Pairing of 60 active electrons in shells of a spherical metal cluster: quasi-spin bounds

Above eleven frozen levels, the model keeps five levels (1i, 3p, 1j, 2g, 3d) at ε = 0, 0.8, 2.5, 2.6, 4.1 (in model units), with room for Ω = 13, 3, 15, 9, 5 time-reversed pairs. All 60 electrons are paired (seniority 0). With p_j pairs in level j, and S₊ = Σ S_j₊ creating a pair in any state,
H = 1.6 p₂ + 5 p₃ + 5.2 p₄ + 8.2 p₅ − G S₊S₋, G = 0.25.
Bound the lowest energy E in this sector.

Bounds are rounded outwards (lower ones down, upper ones up), and the terms that go into them to the safe side. Gaps come from the printed numbers, unless stated otherwise.

The levels are quasi-spins 13/2, 3/2, 15/2, 9/2, 5/2, with S_j₊S_j₋ = p_j(Ω_j − p_j + 1). The Fermi sea p = (13, 3, 14, 0, 0) gives E ≤ 74.8 − 0.25·(13·1 + 3·1 + 14·2) = 63.8. The total quasi-spin is ≤ 45/2, so its Casimir gives S₊S₋ ≤ 30·16 = 480 and E ≥ 74.8 − 0.25·480 = −45.2. The state φ that attains 480 fills each level to 2/3, and has energy (2/3)·167.6 − 120 ≤ −8.2.

Pair vibrations (RPA). Close the lowest four levels, with 40 pairs and energy 126.6. Let b = S_j₋/√Ω_j above and S_j₊/√Ω_j below. Then b†b is at most the number of excitations and [b, b†] ≤ 1, so Bogoliubov's sum of squares for true bosons, if stable, still bounds H from below. Give the bosons the coupling 0.043, and bound the other 0.207 of G by the Casimir. The modes solve
13/z + 3/(z − 1.6) + 15/(z − 5) + 9/(z − 5.2) + 5/(8.2 − z) = 1/0.043.
At z = 6.44 the left side is at most 2.02 + 0.62 + 10.42 + 7.26 + 2.85 < 1/0.043, so this chemical potential is stable, and the roots below that are ≤ 0.43, 1.74, 5.12 and 6.44. Their shifts from the closed levels give the zero-point energy, and the ten missing pairs count at the chemical potential, so E ≥ 126.6 − 10·6.44 − (0.43 − 0) − (1.74 − 1.6) − (5.12 − 5) − (6.44 − 5.2) − 0.207·480 ≥ −39.1.

Schur complement. The state φ draws 30 of 45 places without replacement, so its energy variance is (30·15/44)·[962.24/45 − (167.6/45)²] ≤ 76.83. Orthogonal to φ the quasi-spin is ≤ 43/2, so S₊S₋ ≤ 29·15 and H ≥ 74.8 − 0.25·435 = −33.95. With φ's energy rounded down, the lower root of (−8.27 − E)(−33.95 − E) = 76.83 gives E ≥ −36.7.

Two-level pieces. Write H as a sum of four pieces, each with one step of the spectrum and a share of G, so that E is at least the sum of their minima. With q pairs above level k, a piece is tridiagonal in q, for two quasi-spins that Perron–Frobenius makes maximal.
k | piece | quasi-spins | q | lowest ≥
1 | 1.6 q − 0.0475 S₊S₋ | 13/2, 16 | 17 to 30 | 9.15
2 | 3.4 q − 0.1175 S₊S₋ | 8, 29/2 | 14 to 29 | 4.62
3 | 0.2 q − 0.0075 S₊S₋ | 31/2, 7 | 0 to 14 | −2.02
4 | 3 q − 0.0775 S₊S₋ | 20, 5/2 | 0 to 5 | −30.14
Piece 4 has diagonal (−25.575, −24.3575, −22.83, −20.9925, −18.845, −16.3875) and off-diagonal −0.0775·(√1650, √2784, √3276, √3024, √1950). Shifted by 30.14, its pivots are 4.57, 3.61, 2.68, 1.81, 1.24, 4.3 > 0.
Summing all four, E ≥ −18.39.

Barta. No off-diagonal element of H is positive, so E is at least the least local energy Hψ/ψ of any ψ > 0. With the amplitude Π x_j^p_j on each placement of the 30 pairs, Hψ/ψ = Σ 2ε_j p_j − G[30 + (Σ p_j/x_j)(Σ (Ω_j − p_j) x_j)]. For x = 1, 0.918, 0.681, 0.667, 0.492, the five lowest of the 1,796 fillings p and the highest are
(1, 0, 15, 9, 5): 162.8 − 0.25·(30 + 46.6823·14.754) ≥ −16.89
(13, 3, 5, 9, 0): 76.6 − 0.25·(30 + 37.104·9.27) ≥ −16.89
(13, 3, 6, 8, 0): 76.4 − 0.25·(30 + 37.073·9.256) ≥ −16.89
(13, 3, 7, 7, 0): 76.2 − 0.25·(30 + 37.042·9.242) ≥ −16.89
(13, 3, 14, 0, 0): 74.8 − 0.25·(30 + 36.826·9.144) ≥ −16.89
(3, 3, 15, 9, 0): 126.6 − 0.25·(30 + 41.788·12.46) ≥ −11.07
So E ≥ −16.89.

The projected BCS state (S₁₊ + 0.88 S₂₊ + 0.65 S₃₊ + 0.64 S₄₊ + 0.48 S₅₊)³⁰|0⟩/30! has a squared norm of about 4244, the t³⁰ coefficient of (1 + t)¹³ (1 + 0.7744 t)³ (1 + 0.4225 t)¹⁵ (1 + 0.4096 t)⁹ (1 + 0.2304 t)⁵. It has ⟨p⟩ ≈ 10.4, 2.27, 9.39, 5.56, 2.36 and, from unrounded values, Σ 2ε_j⟨p_j⟩ ≤ 98.884 and ⟨S₊S₋⟩ ≥ 455.041, so E ≤ 98.884 − 0.25·455.041 ≤ −14.876. Barta's least and greatest local energies Hψ/ψ for a converged ψ > 0 (1,796 components, 60 ms) give −14.879 ≤ E ≤ −14.878, with ⟨p⟩ ≈ 10.4, 2.27, 9.40, 5.56, 2.36. That upper bound is a gain of 78.678 on the sea, of which this projected state misses 0.0025%.

The column G = 0.25 gives the gap from each lower bound above to −14.878, as a share of that gain. The other two use their own gains, and retuned, unrounded bounds.
method | G = 0.0625 | G = 0.25 | G = 1 | time
Casimir | 157% | 39% | 8.8% | <1 ms
bosons | 98% | 31% | 7.2% | 0.1 s
Schur | 150% | 28% | 0.98% | <1 ms
two-level pieces | 44% | 4.5% | 0.23% | 70 ms
Barta | 18% | 2.6% | 0.16% | 70 ms